Stability against breakup of charges (+3, −1, −1, −1) of masses (10, 10, 5, 1) in a plane

Four point charges move in a continuous plane, with H = Σ pᵢ²/2mᵢ + Σᵢ<ⱼ qᵢqⱼ/rᵢⱼ and ħ = 1. Particles 1 to 4 have charges +3, −1, −1, −1 and masses 10, 10, 5, 1. E is the bottom of the spectrum, at zero total momentum. Labels such as 12 name groups of particles. Is there a bound state, and by how much?

All bounds are rounded outwards (lower ones down, upper ones up). Percentages come from the printed numbers and, except the first trial function's, are rounded down.

By the HVZ theorem the continuum starts at the lowest breakup into two fragments. A trial energy proves binding only against lower bounds on those. A fragment with no attraction counts as 0, and a pair with attraction −g/r and ν = 1/mᵢ + 1/mⱼ has −2g²/ν. Triples are bounded below by a verified local energy (Barta) or by their pairs. Upper bounds come from Gaussians or from their own breakups. Rounded outwards:
12: g = 3, ν = 0.2, energy −90
13: g = 3, ν = 0.3, energy −60
14: g = 3, ν = 1.1, energy [−16.364, −16.363]
123: [−126.529, −126.119], at least 40% below its pair 12
124: [−98.205, −97.819], at least 8.6% below its pair 12
134: [−68.248, −68.002], at least 13% below its pair 13

The breakups are:
fragments | their charges | energy
123 + 4 | +1, −1 | [−126.529, −126.119]
124 + 3 | +1, −1 | [−98.205, −97.819]
12 + 34 | +2, −2 | −90
134 + 2 | +1, −1 | [−68.248, −68.002]
13 + 24 | +2, −2 | −60
14 + 23 | +2, −2 | [−16.364, −16.363]
234 + 1 | −3, +3 | 0
The lowest is 123 + 4. If the lowest breakup has oppositely charged fragments, their 1/r tail binds them. Here every breakup is of that type. So the system is bound whatever a trial function gives.

A first trial function is exp(−Σ aᵢⱼrᵢⱼ²), with a₁₂ = 330, a₁₃ = 93, a₁₄ = 1.4 and the rest zero. Its kinetic energy is Σaν ≈ (330 × 0.2 + 93 × 0.3 + 1.4 × 1.1) ≈ 95.4. Each ⟨1/r⟩ is √(2π/Ω), where Ω is the pair's resistance in a network of conductances aᵢⱼ: Ω₁₂ = 0.003030, Ω₁₃ = 0.01075, Ω₁₄ = 0.7143, Ω₂₃ = 0.01378, Ω₂₄ = 0.7173, Ω₃₄ = 0.7250. The potential energy is −3 × 45.54 − 3 × 24.18 − 3 × 2.966 + 21.35 + 2.960 + 2.944 ≈ −190.8. The total, about −95.4, is 25% short of −126.529.

Sums of such Gaussians, with every aᵢⱼ locally optimized as a random search adds terms, under a growing cap on their widths, give in ball arithmetic the upper bounds U. Margins are relative, and rounded down.
Gaussians | U | margin below −126.529 | below −126.119 (no proof) | seconds
1 | −97.2 | −23.2% | −23.0% | 0.02
3 | −119.8 | −5.32% | −5.02% | 0.07
8 | −126.3 | −0.181% | 0.143% | 0.3
20 | −127.860 | 1.05% | 1.38% | 0.9
60 | −128.274 | 1.37% | 1.70% | 3.0
200 | −128.317 | 1.41% | 1.74% | 13

U first passes −126.529 with 20 Gaussians. The system is bound, by at least 1.78. A separate splitting of H into triples gives E ≥ −129.48, so the binding energy is at most 3.37.

In the last trial state (⟨1/r⟩ is rounded so as to raise the energy, and ⟨r⟩ is uncertified):
pairs | qᵢqⱼ | ⟨1/r⟩ | ⟨r⟩ | ⟨r⟩ of the pair alone
12 | −3 | 57.686 | 0.0352 | 0.0333
13 | −3 | 34.577 | 0.0594 | 0.0500
14 | −3 | 4.4308 | 0.471 | 0.183
23 | +1 | 25.063 | 0.0679 | –
24 | +1 | 4.2844 | 0.472 | –
34 | +1 | 4.1046 | 0.476 | –